Exact dimer ground states of a spin-½ chain with one dimer per cell

Each cell n ∈ ℤ has spins aₙ and bₙ of length ½ (ħ = 1), in that order. With Tₙ = aₙ + bₙ,

H = D + λV, D = Σₙ 0.5 Tₙ², V = Σₙ [bₙ·Tₙ₊₂ + 2 bₙ·Tₙ₊₁ + aₙ₊₁·Tₙ].

Singlets on these dimers have energy 0. Bracket the range −λ₋ ≤ λ ≤ λ₊ in which no state is lower.

Bounds are rounded outwards (lower ones down, upper ones up). Percentages come from the printed bounds.

If C is a spin, or a sum of spins, outside a dimer of total spin T, and has length at most ℓ, then −r T²/2 ≤ C·T ≤ ℓ T²/2, with r = 1 for ℓ = ½ and ℓ + 1 otherwise, the triplet being the worst case. H ≥ 0 as long as each dimer's term in D pays for its terms in λV.

For λ > 0, the terms of V, grouped by dimer, obey (bₙ₋₂ + bₙ₋₁ + aₙ₊₁)·Tₙ + bₙ₋₁·Tₙ ≥ −(5/2 + 1) Tₙ²/2, so λ₊ ≥ 2/7. H is also the sum of the translates of

0.125 T₂² + 0.275 T₃² + 0.1 T₄² + λ[0.5 b₁·T₃ + 0.5 b₂·T₄ + 0.5 b₁·T₂ + 1.1 b₂·T₃ + 0.4 b₃·T₄ + 0.3 a₃·T₂ + 0.7 a₄·T₃],

which on b₁…b₄ first turns negative at |λ| = 0.3102 for total spin ½, 0.3947 for 3/2 and 1.3145 for 5/2 (and no sooner for any other), so λ₊ ≥ 0.31.

Any state with ⟨λV⟩ < 0 wins once |λ| > ⟨D⟩/|⟨V⟩|. Trial states that gained little or nothing are left out. As a product state that repeats every cell, couple b₁ with a₂ to a singlet, so that ⟨b₁·a₂⟩ = −3/4. Per cell this has ⟨D⟩ = 3/4 and ⟨V⟩ = −9/4, so λ₊ ≤ 1/3. Matrix-product states of bond dimension χ give λ₊ ≤ 0.6985/2.1444 ≤ 0.3258 (χ = 4) and 0.6286/1.9710 ≤ 0.319 (χ = 8). The shares printed above for b₁…b₄ are rounded, so its optimized bound below is higher. Sharing each term among its copies in a cluster, equally or optimally, gives these lower bounds on λ₊:

best cluster tried of each length | equal shares | optimized | short of 0.319 by | time
b₁…b₃ | 0.292 | 0.297 | 6.9% | 0.02 s
a₁…b₃ | 0.287 | 0.304 | 4.7% | 0.03 s
b₁…b₄ | 0.301 | 0.3106 | 2.6% | 0.04 s
a₁…b₄ | 0.298 | 0.3119 | 2.2% | 0.06 s
b₁…b₅ | 0.305 | 0.3153 | 1.2% | 0.07 s
a₁…b₅ | 0.301 | 0.3158 | 1.0% | 0.2 s
b₁…b₆ | 0.307 | 0.3169 | 0.66% | 0.8 s
a₁…b₆ | 0.303 | 0.3170 | 0.63% | 4 s

So 0.317 ≤ λ₊ ≤ 0.319. The lower bound comes from the row a₁…b₆, and the upper from the state with χ = 8, by separate certificates that are not printed.

For λ < 0, the terms of −V, grouped by dimer, obey −(bₙ₋₂ + bₙ₋₁ + aₙ₊₁)·Tₙ − bₙ₋₁·Tₙ ≥ −(3/2 + 1/2) Tₙ²/2, so λ₋ ≥ 1/2.

As a product state that repeats every cell, point a₁, b₁ up. Per cell this has ⟨D⟩ = 1 and ⟨V⟩ = 2, so λ₋ ≤ 1/2. So λ₋ = 1/2 exactly.